A band-filling lower bound for the Hubbard model on the chain at n = 3/8

Spin-½ electrons move on an infinite one-dimensional lattice. The bonds are j–(j+1). Each site has two bonds.

  H = −Σ_bonds t T_ij + Σ_sites U d_i,

with T_ij = Σ_σ (c†_iσ c_jσ + h.c.), n_i = n_i↑ + n_i↓ and d_i = n_i↑ n_i↓. Here t = 1 and U = 2. There are n = 3/8 electrons per site, and e is the ground-state energy per site. How well does Pauli's principle for the Hubbard operators bound e?

Bounds are rounded outwards (lower ones down, upper ones up). Gaps and percentages come from the printed numbers.

All sites are equivalent, so a ground state averaged over lattice symmetries and spin rotations has ⟨n_iσ⟩ = 3/16. Split c_σ into ξ_σ = c_σ(1 − n_−σ) and η_σ = c_σ n_−σ. Their mean anticommutators are 13/16 and 3/16, with no cross term. On a site Σ_σ η†η = 2d and ξ†η = 0, so for any μ and λ, H − μN is a quadratic form in (ξ, η). Each level ε of the hopping matrix gives it the block [[ε − μ, ε − λ], [ε − λ, ε − μ + 1]]. Since 0 ≤ A†A ≤ {A, A†} for any sum A of these operators, the matching block of occupations lies between 0 and diag(13/16, 3/16). Its least energy f is the sum of the negative eigenvalues of that diagonal matrix times the form's block. They solve E² − τE + D = 0, with τ the product's trace and D its determinant. With both spins,
  e ≥ 0.375μ + 2 avg f(ε),
where avg is the mean over the levels.

The band is ε = −2 cos k. Let w sum the products of t over the walks of j steps from the origin to each site. By j:
    1: 1 on (−1), (1). Σw² = 2.
    2: 2 on (0); 1 on (−2), (2). Σw² = 6.
    3: 3 on (−1), (1); 1 on (−3), (3). Σw² = 20.
    4: 6 on (0); 4 on (−2), (2); 1 on (−4), (4). Σw² = 70.
    5: 10 on (−1), (1); 5 on (−3), (3); 1 on (−5), (5). Σw² = 252.
    6: 20 on (0); 15 on (−2), (2); 6 on (−4), (4); 1 on (−6), (6). Σw² = 924.
The moment M_j = avg ε^j is (−1)^j w at the start, and M_2j = Σw². So M_2 = 2, M_4 = 6, M_6 = 20 and M_8 = 70, and odd ones vanish.

A site's |t| add up to 2, so x = ε/2 lies in [−1, 1], and any polynomial p(x) ≤ f there gives a bound. It suffices that p ≤ 0, p ≤ τ and p² − τp + D ≥ 0, which exact root isolation confirms. The mean of x^j is M_j/2^j.
  μ = −2, λ = −2: τ = ε + 2.1875, D = (39/256)ε + 39/128, p = −0.001, and −0.75 + 2(−0.001) gives e ≥ −0.7520.
  μ = −1.4, λ = −1.8: τ = ε + 1.5875, D = (39/1280)ε + 117/6400, p = −0.272x⁴ + 0.305x³ + 0.027x² − 0.063x − 0.012, and −0.525 + 2(−0.012 + 0.027 × 0.5 − 0.272 × 0.375) gives e ≥ −0.7260.
  μ = −1.6, λ = −1.9: τ = ε + 1.7875, D = (39/640)ε + 429/5120, p = −0.193x⁶ + 0.29x⁵ + 0.005x⁴ − 0.136x³ + 0.022x² + 0.015x − 0.005, and −0.6 + 2(−0.005 + 0.022 × 0.5 + 0.005 × 0.375 − 0.193 × 0.3125) gives e ≥ −0.7049.
For the last, with each entry rounded from its exact value:
ε | τ | D | roots | f | p
−2 | −0.213 | −0.038 | −0.328, 0.116 | −0.328 | −0.340
−1.5 | 0.288 | −0.008 | −0.024, 0.312 | −0.024 | −0.048
−1 | 0.788 | 0.023 | 0.030, 0.757 | 0 | −0.002
−0.5 | 1.288 | 0.053 | 0.043, 1.245 | 0 | −0.006
0 | 1.788 | 0.084 | 0.048, 1.739 | 0 | −0.005
0.5 | 2.288 | 0.114 | 0.051, 2.236 | 0 | −0.002
1 | 2.788 | 0.145 | 0.053, 2.735 | 0 | −0.003
1.5 | 3.288 | 0.175 | 0.054, 3.233 | 0 | −0.003
2 | 3.788 | 0.206 | 0.055, 3.732 | 0 | −0.002

Upper bounds come from trial states. Uncorrelated sites, filled at random so as to minimize just the on-site terms, have energy 0. A Hartree–Fock state with no appreciable local spins and about equal densities on all sites gives e ≤ −0.6370. Matrix-product states of bond dimension 16, 40 and 100 give e ≤ −0.6578, −0.6594 and −0.6596. A gap is the distance from a lower bound to −0.6596, relative to the energy 0.6596 gained over the uncorrelated sites.

Higher degrees use longer walks:
highest degree allowed | μ | λ | lower bound | gap | seconds
2 | −2 | −2 | −0.7520 | 14% | 0.2
4 | −1.4 | −1.8 | −0.7260 | 10% | 0.2
6 | −1.6 | −1.9 | −0.7049 | 6.9% | 0.2
8 | −1.5 | −1.84 | −0.6998 | 6.1% | 0.2
12 | −1.52 | −1.82 | −0.6946 | 5.3% | 0.3
16 | −1.56 | −1.81 | −0.6930 | 5.1% | 0.4
24 | −1.56 | −1.79 | −0.6920 | 4.9% | 0.7

Bounding the two parts of H separately gives −0.7091 for the free band (at degree 24) and 0 for the on-site term, a gap of 7.5%. The table's last row closes 35% of that. With λ = μ, so that no multiple of ξ†η = 0 is added to H − μ Σ c†c, degree 24 gives −0.7017 in place of −0.6920.

Anderson's bound instead spreads one cell of H − μN over equivalent terms of an operator h on the sites 0 1 2 3 4 5, numbered from 1, and takes its lowest level over all particle numbers. The best weights, at μ = −1.32, round to
  h = −0.25(T_12 + T_56)/2 − 0.47(T_23 + T_45)/2 − 0.28 T_34 + 0.17(d_1 + d_6)/2 + 0.69(d_2 + d_5)/2 + 1.14(d_3 + d_4)/2 + 0.12(n_1 + n_6)/2 + 0.48(n_2 + n_5)/2 + 0.72(n_3 + n_4)/2.
With 0, 1, 2, … electrons the lowest levels are about 0.00, −0.12, −0.192, −0.193, −0.166, −0.04, 0.12, 0.44, 0.81, 1.49, 2.23, 3.35, 4.64. The proved minimum gives e ≥ −0.1926 − 1.32 × 0.375 = −0.6876. A separate certificate, not shown, has less rounded coefficients, and its own minimum over all particle numbers gives −0.6874.
Below, U varies, and new upper bounds are from mean-field states.
U | separate parts | degree 24 | cluster | upper bound
0.5 | −0.7091 | −0.6983 | −0.7191 | −0.6897
1 | −0.7091 | −0.6944 | −0.7064 | −0.6722
2 | −0.7091 | −0.6920 | −0.6874 | −0.6596
4 | −0.7091 | −0.6904 | −0.6644 | −0.5881
8 | −0.7091 | −0.6893 | −0.6434 | −0.5881
The cluster beats the degree-24 bound at U = 2, 4 and 8.

Result: −0.6874 ≤ e ≤ −0.6596, a gap of 4.2%. The lower bound comes from the separate certificate for the cluster. The best mean-field energy found, −0.6370, is too high by 0.0226 to 0.0504.